Order of two Bloch levels at Z in a tetragonal lattice with space group P4/mmm

A particle in the infinite continuum has H = −∇² + V, with

V = 0.1 C₁ − 0.05 C₂ + 0.1 C₃
C₁ = cos x + cos y
C₂ = cos x cos z + cos y cos z
C₃ = cos x cos y

The coordinates are the phases bᵢ·r of the cell's reciprocal basis, so ∇² = ∂x² + ∂y² + 0.75∂z², with energies in units of ħ²b₁²/2m. Reciprocal vectors G = (h, j, l) have integer entries, and |G|² = h² + j² + 0.75l².

At Bloch vector k = (0, 0, 1/2), sector A is even under (x, y, z) → (−x, y, z) and (y, x, z), and odd under (y, −x, −z). Sector B is even under (−x, y, z), (y, x, z) and (−y, −x, −z). Bound their lowest levels, E_A and E_B, and Δ = E_B − E_A.

Bounds are rounded outwards (lower ones down, upper ones up). Percentages, and bounds on Δ for this V, come from the printed numbers.

Term by term V ≥ −(0.1×2 + 0.05×2 + 0.1×1) = −0.4, and subdividing the cell proves V ≥ v = −0.201.

Sector A has symmetrized waves of kinetic energy 0.1875, 1.1875, 1.6875, …, of which nine are needed.

function | kinetic energy t | mean square
f₁ = sin(z/2) | 0.1875 | 1/2
f₂ = cos x sin(z/2) + cos y sin(z/2) | 1.1875 | 1/2
f₃ = sin(3z/2) | 1.6875 | 1/2
f₄ = cos x cos y sin(z/2) | 2.1875 | 1/8
f₅ = cos x sin(3z/2) + cos y sin(3z/2) | 2.6875 | 1/2
f₆ = cos x cos y sin(3z/2) | 3.6875 | 1/8
f₇ = cos 2x sin(z/2) + cos 2y sin(z/2) | 4.1875 | 1/2
f₈ = cos 2x cos y sin(z/2) + cos x cos 2y sin(z/2) | 5.1875 | 1/4
f₉ = cos 2x sin(3z/2) + cos 2y sin(3z/2) | 5.6875 | 1/2

C₁f₁ = f₂
C₂f₁ = −(1/2) f₂ + (1/2) f₅
C₃f₁ = f₄
Vf₁ = 0.125 f₂ + 0.1 f₄ − 0.025 f₅
C₁f₂ = f₁ + 2 f₄ + (1/2) f₇
C₂f₂ = −(1/2) f₁ + (1/2) f₃ − f₄ + f₆ − (1/4) f₇ + (1/4) f₉
C₃f₂ = (1/2) f₂ + (1/2) f₈
Vf₂ = 0.125 f₁ + 0.05 f₂ − 0.025 f₃ + 0.25 f₄ − 0.05 f₆ + 0.0625 f₇ + 0.05 f₈ − 0.0125 f₉

So f₁ has energy θ = 0.1875, and squared couplings (after normalization) w₂ = 0.125² = 0.015625, w₄ = 0.1²/4 = 0.0025 and w₅ = 0.025² = 0.000625. Orthogonal to f₁ and f₂, H ≥ t + v ≥ 1.6875 − 0.201 = 1.4865. So E = 0.1718 is a lower bound if the Schur complement of H − E on f₁ and f₂ is nonnegative. Each other function lowers that by at most the product of its couplings over t + v − E, which leaves 1/2 × [[a, b], [b, c]], with
a = 0.0157 − 0.0025/1.8147 − 0.000625/2.3147 ≥ 0.01405
c = 1.0657 − 0.000625/1.3147 − 0.015625/1.8147 − 0.000625/3.3147 − (1/256)/3.8147 − 0.00125/4.8147 − (1/6400)/5.3147 ≥ 1.05511
|b| = |0.125 − 0.00625/1.8147| ≤ 0.12156
As a > 0 and ac ≥ b², E_A ≥ 0.1718. From above, f₁ + u f₂ has energy (0.1875 + 0.25 u + 1.2375 u²)/(1 + u²), and u = −0.12 gives E_A ≤ 0.1729.

Sector B starts at t = 0.1875, 1.1875, 1.6875, …, of which nine are needed.

function | t | mean square
g₁ = cos(z/2) | 0.1875 | 1/2
g₂ = cos x cos(z/2) + cos y cos(z/2) | 1.1875 | 1/2
g₃ = cos(3z/2) | 1.6875 | 1/2
g₄ = cos x cos y cos(z/2) | 2.1875 | 1/8
g₅ = cos x cos(3z/2) + cos y cos(3z/2) | 2.6875 | 1/2
g₆ = cos x cos y cos(3z/2) | 3.6875 | 1/8
g₇ = cos 2x cos(z/2) + cos 2y cos(z/2) | 4.1875 | 1/2
g₈ = cos 2x cos y cos(z/2) + cos x cos 2y cos(z/2) | 5.1875 | 1/4
g₉ = cos 2x cos(3z/2) + cos 2y cos(3z/2) | 5.6875 | 1/2

C₁g₁ = g₂
C₂g₁ = (1/2) g₂ + (1/2) g₅
C₃g₁ = g₄
Vg₁ = 0.075 g₂ + 0.1 g₄ − 0.025 g₅
C₁g₂ = g₁ + 2 g₄ + (1/2) g₇
C₂g₂ = (1/2) g₁ + (1/2) g₃ + g₄ + g₆ + (1/4) g₇ + (1/4) g₉
C₃g₂ = (1/2) g₂ + (1/2) g₈
Vg₂ = 0.075 g₁ + 0.05 g₂ − 0.025 g₃ + 0.15 g₄ − 0.05 g₆ + 0.0375 g₇ + 0.05 g₈ − 0.0125 g₉

Here θ = 0.1875, and w₂ = 0.075² = 0.005625, w₄ = 0.1²/4 = 0.0025 and w₅ = 0.025² = 0.000625. Keeping g₁ and g₂, with E = 0.1807 below 1.6875 − 0.201:
a = 0.0068 − 0.0025/1.8058 − 0.000625/2.3058 ≥ 0.00514
c = 1.0568 − 0.000625/1.3058 − 0.005625/1.8058 − 0.000625/3.3058 − (9/6400)/3.8058 − 0.00125/4.8058 − (1/6400)/5.3058 ≥ 1.05235
|b| = |0.075 − 0.00375/1.8058| ≤ 0.07293
As a > 0 and ac ≥ b², E_B ≥ 0.1807. From above, g₁ + u g₂ has energy (0.1875 + 0.15 u + 1.2375 u²)/(1 + u²), and u = −0.071 gives E_B ≤ 0.1822.

So far 0.0078 ≤ Δ ≤ 0.0104, which already puts A lower. Now let P project on a sector's n functions of least kinetic energy, listed above or not. Ritz's upper bound ignores the rest. Schur's lower bound keeps the couplings to them, but lowers V to −0.201 among them. Aronszajn's lowers W = V + 0.201 ≥ 0 to WP(PWP)⁻¹PW, and also bounds the second level, which Temple's inequality needs.

sector | n | Ritz (upper) | Schur | Aronszajn | Temple | (upper − best lower)/splitting | time
A | 1 | 0.188 | 0.166 | 0.168 | 0.166 | 222% | 6 ms
A | 3 | 0.17282 | 0.17184 | 0.17186 | 0.17098 | 11% | 6 ms
A | 7 | 0.1719467 | 0.1719397 | 0.1719398 | 0.1719152 | 0.077% | 6 ms
A | 17 | 0.17194012 | 0.17194011 | 0.17194011 | 0.17194008 | 0.00011% | 5 ms
B | 1 | 0.1875 | 0.1788 | 0.1792 | 0.1769 | 92% | 6 ms
B | 3 | 0.1822 | 0.1807 | 0.1808 | 0.1796 | 16% | 6 ms
B | 7 | 0.1809347 | 0.1809315 | 0.1809315 | 0.1809201 | 0.036% | 6 ms
B | 17 | 0.18093169 | 0.18093168 | 0.18093168 | 0.18093167 | 0.00011% | 7 ms

Hence 0.00899156 ≤ Δ ≤ 0.00899158, and A is lower. Among all the levels at this k (uncertified), E_A is band 1 and E_B is band 2.

First-order perturbation theory gives Δ = 0, missing the splitting. Second order gives 0.1875 − 0.015625/1 − 0.0025/2 − 0.000625/2.5 ≈ 0.170375 for A, which is provably too low, by about 17% of |Δ|. For B it gives 0.1875 − 0.005625/1 − 0.0025/2 − 0.000625/2.5 ≈ 0.180375, which is provably too low, by about 6.2% of |Δ|.

By Hellmann–Feynman, ⟨C⟩ is a level's slope in that term's amplitude. Every term has mean 0 in f₁ and g₁. The means in the converged states are uncertified, and the last column is proved.

term | mean in state A | in state B | Δ without the term
C₁ | −0.22 | −0.14 | [−0.000001, 0.000001]
C₂ | 0.12 | −0.06 | [−0.000001, 0.000001]
C₃ | −0.01 | −0.02 | [0.00991, 0.00992]